Delsarte–Yudin and Cohn–Woo three-point bounds for 22 axes on ℝP⁷ with the frame potential (1 − r²)⁴

N = 22 undirected axes in ℝ⁸ act as classical particles. Two at an angle θ have the distance r = sin θ. The energy E sums (1 − r²)⁴ over all 231 pairs, and E₀ is its minimum.

Bounds are rounded outwards (lower ones down, upper ones up). The percentages that pairs and triples leave or close come from the printed bounds.

With t = cos²θ, a pair has f(t) = t⁴. The zonal polynomials of ℝP⁷ are P₁ = (8t − 1)/7, P₂ = (40t² − 20t + 1)/21, P₃ = (896t³ − 840t² + 180t − 5)/231, P₄ = (3840t⁴ − 5376t³ + 2240t² − 280t + 5)/429, … By the addition theorem, each structure factor S_k = 1 + (1/11) Σ_pairs P_k(t) is a sum of squares. For h = Σ c_k P_k,
E = 242 c₀ − 11 h(1) + Σ_pairs (f − h) + 11 Σ_(k≥1) c_k S_k,
so E₀ ≥ 242 c₀ − 11 h(1) if h ≤ f and c₁, c₂, … ≥ 0.

Where should h touch f? The uniform moments are ⟨t^j⟩ = 1/8, 3/80, … If S₁ to S_m vanished, a particle's 21 partners would have Σ t^j = 22⟨t^j⟩ − 1 = 7/4, −7/40, … up to j = m. Rule m, the Gauss or Radau quadrature for these sums, puts w partners at each root t of a polynomial. As f's derivatives are nonnegative, its Hermite interpolant there is an h ≤ f. Each has c_k ≥ 0, and proves E₀ ≥ 11 Σ w f. The last column is the rule's own 1 + Σ w P_(m+1)(t), which no real configuration can make negative. All entries are calculated from the unrounded t and w.
m | polynomial | t (w) | f(t) | lower bound | S_(m+1)
1 | 12t − 1 | 1/12 (21) | 4.823×10⁻⁵ | 0.01114 | 0.61
At m = 2, the rule has a root outside (0, 1). Rule 1 has S₃ = 1.4, S₄ = 0.72, S₅ = 1.1, S₆ = 0.96, S₇ = 0.98, and nothing negative up to k = 12, so by duality those degrees add nothing.

The tangent at t = 0.08 is, to 7 decimals,
h = 0.000041 + 0.002048(t − 0.08)
= −0.0001229 + 0.002048t
= 0.0001331 + 0.001792 P₁.
Here f − h = (t − 0.08)² f⁽²⁾(ξ)/2 ≥ 0, h(1) = 0.0019251 and E₀ ≥ 0.0110.

Rule 1 needs equiangular axes with Σ_z (x·z)(z·y) = (11/4) x·y. Among the 20 triangles on a pair, positive minus negative products of cosines would number (3/4)/√t = 2.5981, so 11.299 would be positive, which isn't an integer. About one particle, each of its partners would see others at azimuthal cosines 0.224 (×11.299), −0.406 (×8.701), so (from the unrounded values) their structure factors on S⁶ would start 0, 0, 0.82, 0.55, 1.46, 1.44.

For three distinct particles x, y, z let u = x·y, v = x·z, p = y·z − uv and q = (1 − u²)(1 − v²). The zonal polynomials of the azimuths about x become Q₀ = 1, Q₁ = p, Q₂ = (7p² − q)/6, Q₃ = (3p³ − pq)/2, Q₄ = (33p⁴ − 18p²q + q²)/16, Q₅ = (143p⁵ − 110p³q + 15pq²)/48, … Averaged over triples, for i, j of the parity of k, M_k[i, j] = 20⟨u^i v^j Q_k⟩ + ⟨u^(i+j) (1 − u²)^k⟩ is positive semidefinite, by the same addition theorem, and the Gram determinant requires q ≥ p². A semidefinite program adds this up to total degree D, and interval arithmetic verifies its bound.
D | moments | nearest shells t (w) with w > 0.06, uncertified | lower bound | seconds
8 | 14 | 0.08 (21) | no gain | 0.4
12 | 33 | 0.08 (21) | no gain | 0.6
16 | 63 | 0.08 (21) | no gain | 1.7
20 | 107 | 0.08 (21) | no gain | 6.3

The best of 1000 numerical descents has, numerically, 4 kinds of site (8 + 8 + 4 + 2), with t from 0.0004 to 0.119. Its verified energy gives 0.01114 ≤ E₀ ≤ 0.01770. Pairs alone leave 37% of the upper bound. Triples close 0% of that at D = 8, 0% at D = 12, 0% at D = 16 and 0% at D = 20, leaving 37%.